One qubit and two modes with anisotropic and transverse coupling

With Pauli matrices X, Y, Z and untruncated oscillators a and b, in units of a's quantum,
H = 0.5Z + a†a + 2b†b + [(0.6X − 0.3iY)a† + h.c.] + 0.5X(b + b†).
Bound the ground energy E from below, by sums of squares and by constraints on the ground state's moments.

Bounds are rounded outwards (lower ones down, upper ones up). Gaps and percentages come from the printed numbers, unless stated otherwise.

H is real and commutes with Z(−1)^(a†a + b†b). A Ritz state with up to 8 quanta gives E ≤ −0.67448747, which is S ≈ 0.174 below the uncoupled level at −0.500. Dropping the squares A†A with A = 0.6X − 0.3iY + a and 2A†A with A = 0.25X + b leaves −0.575 + 0.14Z, so E ≥ −0.7150, a gap of 0.23 S.

Any other squares A†A may be dropped too, if what remains acts on the qubit alone. Letting A combine a, a†, b, b† and qubit operators of the same symmetry gives −0.6808, closing 84% of that gap. Further terms in A, the best pair first:
Za and Za†: −0.6767, 95% closed (in their place, the pair with Zb would reach about −0.6775).
Zb and Zb†: −0.6756, 97% closed.

Pruned and rounded, such a certificate is H = R + Σ Qᵢⱼvᵢ†vⱼ, with Q positive semidefinite and given by its lower triangle:
v = (X, iY, a, b, b†, Za, Za†),
Q = [0.259; −0.25, 0.396; 0, 0, 0.001; 0.461, −0.057, 0, 1.988; 0.039, −0.057, 0, 0, 0.012; −0.309, 0.577, 0, 0.009, −0.064, 0.985; −0.009, 0.023, 0, 0.064, −0.009, 0, 0.014].
Expanding reproduces H's terms with oscillators, here up to adjoints:
Xa: 0.577 + 0.023 = 0.6
iYa: 0.309 − 0.009 = 0.3
Xb: 0.461 + 0.039 = 0.5
a†a: 0.001 + 0.985 + 0.014 = 1
b†b: 1.988 + 0.012 = 2
iYb: 0.057 − 0.057 = 0
Zab: 0.064 − 0.064 = 0
Zb†a: 0.009 − 0.009 = 0
What remains is R = −0.681, so E ≥ −0.681. This short version closes 84% of the first gap.

Allowing every A that is linear in the oscillators is the same as minimizing ⟨H⟩ over moments of degree 2 with all ⟨A†A⟩ ≥ 0, and gives −0.6756. An eigenstate also has ⟨[H, O]⟩ = 0, which that optimum violates. Of the most violated cases, these four gain most, with shares from unrounded bounds:
[H, Xa] = −0.6 − 0.3Z − Xa + iYa + 0.6(Za² − Za†a) has the mean 0.0031. Imposed alone, it closes under 1% of what is left.
[H, iYa] = −0.3 − 0.6Z + Xa − iYa − 1.2(Za² + Za†a) − Zab − Zb†a has the mean 0.0041. Imposed alone, it closes under 1% of what is left.
[H, Xb] = −0.5 − 2Xb + iYb + 0.6(Zab − Za†b) has the mean 0.0026. Imposed alone, it closes under 1% of what is left.
[H, iYb] = −0.5Z + Xb − 2iYb − 1.2(Zab + Za†b) − Zb² − Zb†b has the mean 0.0014. Imposed alone, it closes under 1% of what is left.
A ground state has ⟨O†[H, O]⟩ ≥ 0 as well, since O cannot lower its energy. The cases that limit the fourth moments are
O = a²: ⟨1.2Xa†²a − 0.6iYa†²a + 2a†²a²⟩ ≤ 0.
O = ab: ⟨0.5Xa†b†a + 0.6Xa†b†b − 0.3iYa†b†b + 3a†b†ab⟩ ≤ 0.
O = b²: ⟨Xb†²b + 4b†²b²⟩ ≤ 0.

In the table O runs over the products whose commutator fits the degree, and ⟨Oᵢ†[H, Oⱼ]⟩ is a positive matrix.
constraints | moments | lower bound | gap/S | time
degree 2: squares | 17 | −0.6756 | 0.0064 | 10 ms
and [H, O] | 17 | −0.67533 | 0.0048 | 10 ms
and O†[H, O] | 17 | −0.67533 | 0.0048 | 20 ms
degree 4: squares alone | 75 | −0.6756 | 0.0064 | 50 ms
and O†[H, O] for O = a², ab, b² | 75 | −0.6744972 | 5.6e-5 | 40 ms
and [H, O] | 75 | −0.6744941 | 3.8e-5 | 30 ms
and O†[H, O] | 75 | −0.67448748* | 5.7e-8 | 60 ms
*Proved, but the solver was too inaccurate to tell whether these constraints give more.
Squares of degree 4 alone gain nothing, as their quartic terms cannot cancel. The solver's residuals are bounded with the ground state's ‖aᵏψ‖ ≤ 0.9ᵏ and ‖bᵏψ‖ ≤ 0.25ᵏ, which follow from taking those powers for O. Maximizing ⟨H⟩ under the last row's constraints gives E ≤ −0.67436 with no trial state.

With ⟨H⟩ held below the Ritz bound, the sixth row encloses these moments of the equal mixture of ground states:
moment | first row's optimum (uncertified) | proved
⟨Z⟩ | −0.817 | [−0.8151, −0.8149]
⟨Xa⟩ | −0.311 | [−0.3067, −0.3065]
⟨iYa⟩ | 0.169 | [0.1650, 0.1651]
⟨Xb⟩ | −0.210 | [−0.2084, −0.2083]
⟨a²⟩ | 0.237 | [0.2334, 0.2335]
⟨a†a⟩ | 0.121 | [0.1185, 0.1186]
⟨b†b⟩ | 0.047 | [0.0458, 0.0459]